How low can the lattice energy of rigid-ion Sc₂Zr₂O₇ be, over all crystal structures?

Ions are modelled as classical hard spheres with central point charges: Sc³⁺ of radius 0.75 Å, Zr⁴⁺ of radius 0.75 Å and O²⁻ of radius 1.4 Å. Two ions that don't overlap have the energy Z_i Z_j/r, with r in Å, so the unit is e²/(4πε₀ Å), about 14.4 eV. The radii only define a model, which needn't reproduce a real compound. Bound E₀, the infimum of the Ewald energy per formula unit over all periodic arrangements with the composition Sc₂Zr₂O₇, at any density and with any cell.

Bounds are rounded outwards (lower ones down, upper ones up), and the separate crystals' energies up. Gaps come from the printed bounds, as does the final percentage saved, which is rounded up.

Onsager spreads each charge over its ion's surface. By Newton's theorem no pair energy changes, and the total with the self-energies Z²/(2R) is a nonnegative field energy. So E₀ ≥ −(18/0.75 + 32/0.75 + 28/1.4)/2 ≈ −(24 + 42.6667 + 20)/2 ≥ −43.4. Shells of like sign may overlap, since that only lowers their repulsion. So the cations' shells can grow by δ if the anions' shrink by δ. The best δ solves 18/(0.75 + δ)² + 32/(0.75 + δ)² = 28/(1.4 − δ)², and δ = 0.48 gives E₀ ≥ −(18/1.23 + 32/1.23 + 28/0.92)/2 ≈ −(14.6341 + 26.0163 + 30.4348)/2 ≥ −35.55.

The contact distances are Sc–Sc 1.5, Sc–Zr 1.5, Sc–O 2.15, Zr–Zr 1.5, Zr–O 2.15, O–O 2.8, and the radius ratios are 0.54 and 0.54. Each structure type (or its antitype) below has its free parameters tuned within a range and is shrunk until ions touch. Only the nearest shells are listed.
type | O around Sc | O around Zr | touching, to 0.5% | volume (Å³) | E, at most
pyrochlore | 2 at 2.37, 6 at 2.64 | 6 at 2.15, 6 at 4.15 | Zr–O, O–O | 164 | −28.19
The first is Fd-3m (origin choice 1) with a = 10.94, Sc at (5/8, 5/8, 5/8), Zr at (1/8, 1/8, 1/8), O at (0.211, 0, 0) and (1/2, 1/2, 1/2). Separate crystals, Sc₂O₃ (corundum type, −11.621) + 2 ZrO₂ (rutile type, −8.927 each), give −29.47, which is lower.
The pyrochlore type lies 7.36 above the better smearing bound. No shells overlap in it, so all of that is field energy.

More generally, replace each pair energy by a smooth h_ij(r) that is no larger beyond contact. If the matrix of Fourier transforms ĥ_ij(k) is positive semidefinite, the sum of h over all pairs and self-pairs is a sum of squares over k, so E₀ ≥ −[2h_ScSc(0) + 2h_ZrZr(0) + 7h_OO(0)]/2. A semidefinite program takes h_ij as a Gaussian-smoothed pair energy plus a polynomial in r² times a Gaussian, and interval arithmetic verifies it. Its dual is the relaxed optimum, a set of neighbour shells (uncertified, and counted only above 0.02 neighbours) that no crystal need have. Gaps are relative to the best lattice energy found.
method | O touching Sc | O touching Zr | h_ScSc(0), h_ZrZr(0), h_OO(0) | lower bound | gap | seconds (per Gaussian width)
ionic radii | – | – | 12.000, 21.333, 2.857 | −43.4 | 47% | –
shifted radii | – | – | 7.317, 13.008, 4.348 | −35.55 | 21% | –
degree 3 | 7.52 | 10 | 5.489, 9.758, 4.773 | −31.96 | 8.4% | 0.3
degree 7 | 6.27 | 8.36 | 5.616, 9.984, 4.342 | −30.80 | 4.5% | 1.2
degree 15 | 6.19 | 8.26 | 5.615, 9.982, 4.322 | −30.73 | 4.3% | 2.1
degree 23 | 6.19 | 8.26 | 5.6159, 9.9839, 4.3204 | −30.73 | 4.3% | 3.9
So −30.73 ≤ E₀ ≤ −29.47.

nearest shells | relaxed optimum | pyrochlore type
Sc around Sc | 12.5 at 3.48, 19.5 at 5.66 | 6 at 3.87, 12 at 6.70
Zr around Sc | 0.65 at 3.48, 1.28 at 5.66 | 6 at 3.87, 6 at 5.47
O around Sc | 6.19 at 2.15, 10.1 at 3.74 | 2 at 2.37, 6 at 2.64
Zr around Zr | 12.9 at 3.48, 20.3 at 5.66 | 6 at 3.87, 12 at 6.70
O around Zr | 8.26 at 2.15, 13.5 at 3.74 | 6 at 2.15, 6 at 4.15
O around O | 11.7 at 2.80, 12.8 at 4.24 | 3.43 at 2.80, 1.71 at 3.16
Without the hard cores between like charges, the bound falls to −31.78, and the optimum has O–O pairs at 2.44.

So forming Sc₂Zr₂O₇ from the separate crystals above can save at most 4.3% of their lattice energy.